First hole band in a continuum model of twisted bilayer WSe₂ at 3°, with a 2 meV bias

Take a moiré period of 6.3 nm and a mass of 0.43 mₑ, rounded so that a wave p = (h, j), in reciprocal vectors 60° apart, costs 118|p|² = 118(h² + hj + j²) meV. Summing over g = (1, 0), (−1, 1), (0, −1), and with illustrative couplings, one valley's holes see −10 Σ cos(g·r + 145°) + 1 in layer 1 and −10 Σ cos(g·r − 145°) − 1 in layer 2. Tunnelling out of layer 2 multiplies by −6 Σ exp(iq·r), over q = (−1/3, −1/3), (2/3, −1/3), (−1/3, 2/3). Bloch vector k has p = k + G + K in layer 1 and k + G − K in layer 2, with K = (1/3, 1/3). G is any reciprocal vector. With bands E₁(k) ≤ E₂(k) ≤ …, bound the first one's width W and the gap Δ = min E₂ − max E₁, and test whether the band is topological.

Bounds not marked as approximate are rounded outwards (lower ones down, upper ones up), scaled squared distances up and margins down. Percentages and bounds on W and Δ come from the printed numbers.

The potential is at least −28.2 and the tunnelling at most 18 in norm, so H ≥ 118|p|² − 46.2. Using that on the waves beyond a cutoff, in the Schur complement, gives a lower matrix to set against Ritz's. At Γ and ±K, combine each wave with its turns by 120°, which takes (1, 0) to (−1, 1), and by 240°, weighted by 1, ωᵐ and ω²ᵐ, with ω = exp(2πi/3). H conserves this rotation index m, and the waves with |p|² ≤ 1/3 give these small matrices:

k | m | layer: diagonal entry | size of coupling | lowest level ≤ | with more waves
Γ | 0 | 1: 118/3 + 1 − 10 cos 145° ≈ 48.52; 2: 118/3 − 1 − 10 cos 145° ≈ 46.52 | 12 | 35.5 | [35.2, 35.3]
Γ | 1 | 1: 118/3 + 1 − 10 cos 265° ≈ 41.20; 2: 118/3 − 1 − 10 cos 265° ≈ 39.20 | 6 | 34.2 | [33.5, 33.6]
Γ | 2 | 1: 118/3 + 1 − 10 cos 25° ≈ 31.27; 2: 118/3 − 1 − 10 cos 25° ≈ 29.27 | 6 | 24.2 | [23.8, 23.9]
K | 0 | 1: 118/3 + 1 − 10 cos 145° ≈ 48.52; 2: −1 | 6√3 | −3.0 | [−4.2, −4.1]
K | 1 | 1: 118/3 + 1 − 10 cos 25° ≈ 31.27 | – | 31.3 | [29.6, 29.7]
K | 2 | 1: 118/3 + 1 − 10 cos 265° ≈ 41.205 | – | 41.3 | [40.0, 40.1]
−K | 0 | 1: 1; 2: 118/3 − 1 − 10 cos 145° ≈ 46.52 | 6√3 | −1.2 | [−2.3, −2.2]
−K | 1 | 2: 118/3 − 1 − 10 cos 25° ≈ 29.27 | – | 29.3 | [27.7, 27.8]
−K | 2 | 2: 118/3 − 1 − 10 cos 265° ≈ 39.205 | – | 39.3 | [38.0, 38.1]

In the whole zone |k| ≤ 1/√3, and one lower matrix serves for all levels below 35 if the omitted waves lie higher:

waves | omitted waves at least | upper − lower for E₁ and E₂ at the corners
24 | 118(√(13/3) − 1/√3)² − 46.2 ≈ 221 | up to about 0.088
42 | 118(√(19/3) − 1/√3)² − 46.2 ≈ 398 | up to about 0.00063

The rotations and a mirror with complex conjugation leave 1/6 of the zone, a triangle with corners Γ = (0, 0), K′ = (2/3, −1/3) and K = (1/3, 1/3) (K′ is equivalent to −K). Cut it into cells, and let μ ≤ E₁ be the lower matrix's least eigenvalue. For any point c, μ − 118|k − c|² is concave in k, so its least value at the corners bounds the whole cell. With rounded entries, four triangles give E₁ ≥ −7.5:

corners | μ there | c | 118 × squared distance to c | least difference
Γ, (1/3, −1/6), (1/6, 1/6) | 23.8, 6.5, 4.9 | (0.24, 0.03) | 7.8, 3.5, 1.7 | 3.0
(1/6, 1/6), (1/3, −1/6), K | 4.9, 6.5, −4.2 | (0.33, 0.17) | 3.3, 13.3, 3.3 | −7.5
(1/3, −1/6), (1/2, 0), K | 6.5, 2.6, −4.2 | (0.33, 0.17) | 13.3, 3.5, 3.3 | −7.5
(1/3, −1/6), K′, (1/2, 0) | 6.5, −2.3, 2.6 | (0.62, −0.25) | 7.7, 0.7, 5.6 | −3.0

From above, freeze each cell's lowest state at its centre. Its energy is convex in k, so the corners prove E₁ ≤ 29.1:

corners | frozen state's energy there
Γ, (1/6, −1/12), (1/6, 1/6) | 29.1, 21.4, 8.4
(1/6, −1/12), (1/3, −1/6), (1/6, 1/6) | 18.5, 11.0, 14.2
(1/6, 1/6), (1/3, −1/6), K | 5.2, 22.2, −2.7
(1/3, −1/6), K′, K | 9.0, 4.7, 22.5

E₂ is bounded from below like E₁, after adding to the lower matrix a large multiple of the projector on the centre's lowest state, which has rank one. Conversely, E₁ ≤ −4.1213 at K, E₁ ≥ 23.8908 at Γ and E₂ ≤ 11.5294 at about (0.508, −0.016), found by the bisection below, so Δ ≤ −12.3614 and W ≥ 28.0121. The slack is the distance to that, as a share of it. Now bisect the worst cell repeatedly, each half keeping its parent's bound if that is better. Here the corner values and distances aren't rounded.

triangles, at most | min E₁ ≥ | max E₁ ≤ | min E₂ ≥ | W ≤ | slack | time
4 | −7.2 | 29.1 | 8.1 | 36.3 | 30% | 0.1 s
16 | −4.1224 | 23.8952 | 10.5952 | 28.0176 | 0.020% | 0.6 s
64 | −4.1224 | 23.8952 | 11.5273 | 28.0176 | 0.020% | 1.4 s

So 28.0121 ≤ W ≤ 28.0176 and −12.3679 ≤ Δ ≤ −12.3614 meV. The bands overlap in energy, so these bounds don't show that band 1 is separate, or decide its Chern number.

As the phase varies from its 145°, these are the lowest state's m and the least margin by which it lies below the next:

phase | Γ | K | −K
10° | 0, by 20 | 0, by 38 | 0, by 35
40° | 0, by 13 | 0, by 39 | 0, by 36
70° | 0, by 3.5 | 0, by 37 | 0, by 33
100° | 2, by 5.1 | 0, by 33 | 0, by 30
130° | 2, by 10 | 0, by 33 | 0, by 29
160° | 2, by 5.8 | 0, by 35 | 0, by 31

So bands 1 and 2 touch at Γ between 70 and 100°.